Delsarte–Yudin bounds for 14 quaternionic lines on ℍP² with the Gaussian core exp(−3r²)

N = 14 lines in quaternionic 3-space act as classical particles. Unit vectors x and y have the distance r = √(1 − |⟨x,y⟩|²). The energy E sums exp(−3r²) over all 91 pairs, and E₀ is its minimum.

Bounds are rounded outwards (lower ones down, upper ones up). Gaps come from the printed bounds.

With t = |⟨x,y⟩|², a pair has f(t) = exp(3t − 3). The zonal polynomials of ℍP² are P₁ = (3t − 1)/2, P₂ = (28t² − 21t + 3)/10, P₃ = (30t³ − 36t² + 12t − 1)/5, P₄ = (99t⁴ − 165t³ + 90t² − 18t + 1)/7, … By the addition theorem, each structure factor S_k = 1 + (1/7) Σ_pairs P_k(t) is a sum of squares. For h = Σ c_k P_k,
E = 98 c₀ − 7 h(1) + Σ_pairs (f − h) + 7 Σ_(k≥1) c_k S_k,
so E₀ ≥ 98 c₀ − 7 h(1) if h ≤ f and c₁, c₂, … ≥ 0.

Where should h touch f? The uniform moments are ⟨t^j⟩ = 1/3, 1/7, … If S₁ to S_m vanished, a particle's 13 partners would have Σ t^j = 14⟨t^j⟩ − 1 = 11/3, 1, … up to j = m. Rule m, the Gauss or Radau quadrature for these sums, puts w partners at each root t of a polynomial. As f's derivatives are nonnegative, its Hermite interpolant there is an h ≤ f. Each has c_k ≥ 0, and proves E₀ ≥ 7 Σ w f. The last column is the rule's own 1 + Σ w P_(m+1)(t), which no real configuration can make negative. All entries are calculated from the unrounded t and w.
m | polynomial | t (w) | f(t) | lower bound | S_(m+1)
1 | 39t − 11 | 11/39 (13) | 0.1160 | 10.5593 | 0.096
At m = 2 the rule needs w = −0.44 at t = 0. Rule 1 has S₃ = 1.5, S₄ = 1.0, S₅ = 0.83, S₆ = 1.1, S₇ = 1.0, and nothing negative up to k = 12, so by duality those degrees add nothing.

The tangent at t = 0.28 is, to 6 decimals,
h = 0.115325 + 0.345975(t − 0.28)
= 0.018452 + 0.345975t
= 0.133777 + 0.23065 P₁.
Here f − h = (t − 0.28)² f⁽²⁾(ξ)/2 ≥ 0, h(1) = 0.364427 and E₀ ≥ 10.559.

The best of 1000 numerical descents has, numerically, 14 inequivalent sites, with t from 0.229 to 0.306. Its verified energy gives 10.5593 ≤ E₀ ≤ 10.5760. Random positions average 14.351, so the correlation energy (the amount that the upper bound saves) is 3.775. Relative to the correlation energy, the gap is 0.44% at degree 1.

Of the remaining gap of 0.0167, Σ (f − h) supplies 87.5% (all shares are uncertified, and from unrounded values). Here the trial's pairs are assigned to the relaxed optimum's nearest shell in t:
r | partners, relaxed | partners, trial | share of gap
0.847 | 13.0 | 13 | 87.5%
The S_k supply 12.5%. Forbidding P_k at degree 1 adds the last column to the relative gap. A 0 means zero within the solvers' tolerance.
k | c_k | relaxed S_k | trial S_k | share of gap | loss
1 | 0.232 | 0 | 0.0013 | 12.5% | 160%

No slack term can exceed the gap, so a ground state has every r in [0.74, 0.96] (by interval bounds on the last f − h; the trial's least is 0.833) and S₁ ≤ 0.0167/(7c₁) ≤ 0.011.